Lower bounds from spin-reflection positivity for a Möbius ladder with 6 rungs in the attractive Hubbard model

The 12 sites have one orbital each, and the 18 bonds are 1–2–…–12, 1–7, 1–12, 2–8, 3–9, 4–10, 5–11 and 6–12. The Hamiltonian is H = −t Σ hᵢⱼ + U Σ nᵢ↑nᵢ↓, where hᵢⱼ = Σσ (c†ᵢσ cⱼσ + h.c.) hops along a bond. Here t = 1 and U = −1, so energies are in units of t.

E(N) is the lowest energy of this finite lattice model with N electrons. We certify E(10) and its even neighbours.

Bounds are rounded outwards (lower ones down, upper ones up), unless marked ≈. Differences and percentages come from the printed numbers, and errors marked < are rounded up.

Every multiplet of 10 electrons has a state with five of each spin. Its amplitudes form a 792×792 matrix W, indexed by the up and down occupations a and b. H acts as L(W) = TW + WT + D∘W, where T is the one-body operator for five spinless fermions, ∘ multiplies entries and D(a, b) = −a·b. So D is minus a Gram matrix.

Replacing a Hermitian W by |W| can't raise that term and changes no other, so some lowest state has W₀ ⪰ 0 (Lieb). If W ≻ 0 and L(W) ⪰ eW, then E(10) tr(W₀W) = tr(W₀L(W)) ≥ e tr(W₀W). This matrix form of Barta's bound needs only 792×792 factorizations for 627,264 amplitudes. The one-electron levels are −3, −2 (twice), −0.732 (twice), 0 (twice), 1 (three times) and 2.732 (twice). W = 1 has L(W) = 2T − 5, so the lowest five give e ≈ 2×(−8.464) − 5 = −21.928. The best determinant found gives −19.01153 and a converged Lanczos vector −19.20216. Errors below are measured from the latter, as shares of the correlation energy between the two, 0.19063.

The matrix exp(−βT) is a number-projected BCS state, and multiplying its entries by exp(−gD), a Gutzwiller factor, keeps it positive. With tr W² = 1 and δ = 10⁻⁷ added to the diagonal, the largest e and the Rayleigh quotient bracket E(10) (a dash is below −100):

β | g = 0 | g = 0.05 | g = 0.1 | g = 0.2 | g = 0.3
0.3 | [−20.4, −13.8] | [−20.4, −13.6] | [−20.5, −13.3] | [−20.6, −12.7] | [−20.7, −12.2]
0.5 | [−19.88, −16.5] | [−19.92, −16.3] | [−19.97, −16.1] | [−20.07, −15.6] | [−20.17, −15.0]
0.7 | [−20.8, −17.7] | [−19.67, −17.6] | [−19.70, −17.4] | [−19.80, −17.1] | [−19.90, −16.6]
1.5 | [–, −18.81] | [−41, −18.85] | [−22.5, −18.86] | [−19.42, −18.80] | [−19.53, −18.62]
3 | [–, −19.02] | [−57, −19.104] | [−43, −19.150] | [−38, −19.158] | [−33, −19.05]
10 | [–, −19.01] | [–, −19.09] | [–, −19.144] | [–, −19.166] | [–, −19.07]

The best lower bound here, at β = 1.5 and g = 0.2, errs by 114%, and the best upper bound, at β = 10 and g = 0.2, by 19%. The latter state's own lower bound is worse than that of W = 1. Lanczos vectors grown from W = 1 needn't be positive, so δ is tuned for their lower bounds.

steps | least eigenvalue of W | δ | E(10) ≥ | error | E(10) ≤ | error
4 | −0.04 | 0.1 | −20.58 | 723% | −15.983 | >1000%
8 | −0.01 | 0.03 | −19.44 | 125% | −18.659 | 285%
12 | −0.01 | 0.1 | −19.81 | 319% | −19.150 | 27%
16 | −7×10⁻⁴ | 0.03 | −19.64 | 230% | −19.20167 | 0.26%
24 | −5×10⁻⁶ | 3×10⁻⁴ | −19.2100 | 4.1% | −19.20216 | <0.006%

After 60 Lanczos steps, W's eigenvalues begin 0.974, 0.103, 0.103, 0.073 and 0.071. With δ = 10⁻⁷ it proves −19.20217 ≤ E(10) ≤ −19.20216, in 5.1 s. Other sectors go the same way.

N | size of W | free electrons | E(N) ≥ | E(N) ≤ | E(N) − E(N − 2)
4 | 66 | −10.000 | −10.4899 | −10.4898 | –
6 | 220 | −14.000 | −14.8485 | −14.8484 | [−4.3587, −4.3585]
8 | 495 | −15.464 | −17.0413 | −17.0412 | [−2.1929, −2.1927]
10 | 792 | −16.928 | −19.2022 | −19.2021 | [−2.1610, −2.1608]
12 | 924 | −16.928 | −20.2219 | −20.2218 | [−1.0198, −1.0196]
14 | 792 | −16.928 | −21.1833 | −21.1832 | [−0.9615, −0.9613]

So at N = 10 the next pair costs 1.1410 to 1.1414 more than the last, against 1.464 for free electrons.